Temple's inequality for a quadratic-plus-sextic potential in five dimensions

(a) A particle in five dimensions has H = −∇² + V with V = r⁶/2 + 2r² (ħ²/2m = 1). E₀ is its lowest energy. Enclose E₀ from the mean and variance of H in simple states, with a proved bound on the next level.
(b) E₀ is its lowest energy with angular momentum ℓ = 1. The rest is as in (a).
(c) E₀ is its lowest energy with angular momentum ℓ = 2. The rest is as in (a).

Bounds are rounded outwards (lower ones down, upper ones up), and energy variances are rounded up. Gaps and percentages come from the rounded numbers as printed.

(a) The ground state has no node, so work among radial states. Here ∇²ψ = ψ″ + 4ψ′/r, with weight r⁴.

Let E₁ be the next level in this sector. The harmonic potential V₀ = 25r²/4 has levels eₙ = (5/2)(4n + 5). Since
  V − V₀ + 29/6 = r⁶/2 − 17r²/4 + 29/6 = (r² − 3/2)²(r²/2 + 3/16) + (21/16)(r² − 11/6)² ≥ 0
min–max gives E₁ ≥ 45/2 − 29/6 = 53/3.

If E₁ ≥ ρ, then (H − E₀)(H − ρ) ≥ 0, so a state of mean energy η < ρ and variance σ² gives Temple's bounds η − σ²/(ρ − η) ≤ E₀ ≤ η. Take ρ = 53/3.

For ψ = φ = e^(−5r²/4), (H − 25/2)ψ = (r⁶/2 − 17r²/4)φ. Averaging over the normalized φ², ⟨rⁿ⁺²⟩/⟨rⁿ⟩ = (n + 5)/5, so ⟨r²⟩ = 1, ⟨r⁴⟩ = 7/5, ⟨r⁶⟩ = 63/25, ⟨r⁸⟩ = 693/125 and ⟨r¹²⟩ = 27027/625. Then
  (ψ, (H − 25/2)ψ) = ⟨r⁶/2 − 17r²/4⟩ = 63/50 − 17/4 = −299/100
  ‖(H − 25/2)ψ‖² = ⟨r¹²/4 − 17r⁸/4 + 289r⁴/16⟩ = 27027/2500 − 11781/500 + 2023/80 = 125363/10000
so η = 25/2 − 299/100 = 951/100 and σ² = 125363/10000 − (299/100)² < 3.6. Thus E₀ ≥ 951/100 − 3.6/(53/3 − 951/100) > 9.06.

So 9.06 ≤ E₀ ≤ 9.51, a gap of 4.8% of the zero-point energy. Numerically (uncertified) E₀ ≈ 9.380. On the same scale the lower bound misses it by 3.4%, and the upper by 1.4%. Weinstein's η − σ, which is first order in σ, gives only E₀ ≥ 7.61 for this state.

(b) Writing ψ = rYf(r), with Y a spherical harmonic, makes f a radial function in 7 dimensions, with ∇²f = f″ + 6f′/r and weight r⁶.

The harmonic potential V₀ = 9r² has levels eₙ = 3(4n + 7). Since
  V − V₀ + 81/8 = r⁶/2 − 7r² + 81/8 = (1/2)r²(r² − 2)² + 2(r² − 9/4)² ≥ 0
min–max gives E₁ ≥ 33 − 81/8 = 183/8.

Take ρ = 183/8.

For f = φ = e^(−3r²/2), (H − 21)f = (r⁶/2 − 7r²)φ. Averaging over the normalized φ², ⟨rⁿ⁺²⟩/⟨rⁿ⟩ = (n + 7)/6, so ⟨r²⟩ = 7/6, ⟨r⁴⟩ = 7/4, ⟨r⁶⟩ = 77/24, ⟨r⁸⟩ = 1001/144 and ⟨r¹²⟩ = 85085/1728. Then
  (f, (H − 21)f) = ⟨r⁶/2 − 7r²⟩ = 77/48 − 49/6 = −105/16
  ‖(H − 21)f‖² = ⟨r¹²/4 − 7r⁸ + 49r⁴⟩ = 85085/6912 − 7007/144 + 343/4 = 341453/6912
so η = 21 − 105/16 = 231/16 and σ² = 341453/6912 − (105/16)² < 6.34. Thus E₀ ≥ 231/16 − 6.34/(183/8 − 231/16) > 13.68.

So 13.68 ≤ E₀ ≤ 14.44, a gap of 5.4% of the height above the bottom of the well. Numerically (uncertified) E₀ ≈ 14.065. On the same scale the lower bound misses it by 2.7%, and the upper by 2.7%. Weinstein's η − σ, which is first order in σ, gives only E₀ ≥ 11.91 for this state.

(c) Writing ψ = r²Yf(r), with Y a spherical harmonic, makes f a radial function in 9 dimensions, with ∇²f = f″ + 8f′/r and weight r⁸.

The harmonic potential V₀ = 9r² has levels eₙ = 3(4n + 9). Since
  V − V₀ + 81/8 = r⁶/2 − 7r² + 81/8 = (1/2)r²(r² − 2)² + 2(r² − 9/4)² ≥ 0
min–max gives E₁ ≥ 39 − 81/8 = 231/8.

Take ρ = 231/8.

For f = φ = e^(−3r²/2), (H − 27)f = (r⁶/2 − 7r²)φ. Averaging over the normalized φ², ⟨rⁿ⁺²⟩/⟨rⁿ⟩ = (n + 9)/6, so ⟨r²⟩ = 3/2, ⟨r⁴⟩ = 11/4, ⟨r⁶⟩ = 143/24, ⟨r⁸⟩ = 715/48 and ⟨r¹²⟩ = 230945/1728. Then
  (f, (H − 27)f) = ⟨r⁶/2 − 7r²⟩ = 143/48 − 21/2 = −361/48
  ‖(H − 27)f‖² = ⟨r¹²/4 − 7r⁸ + 49r⁴⟩ = 230945/6912 − 5005/48 + 539/4 = 441617/6912
so η = 27 − 361/48 = 935/48 and σ² = 441617/6912 − (361/48)² < 7.33. Thus E₀ ≥ 935/48 − 7.33/(231/8 − 935/48) > 18.69.

So 18.69 ≤ E₀ ≤ 19.48, a gap of 4.1% of the height above the bottom of the well. Numerically (uncertified) E₀ ≈ 19.224. On the same scale the lower bound misses it by 2.8%, and the upper by 1.3%. Weinstein's η − σ, which is first order in σ, gives only E₀ ≥ 16.77 for this state.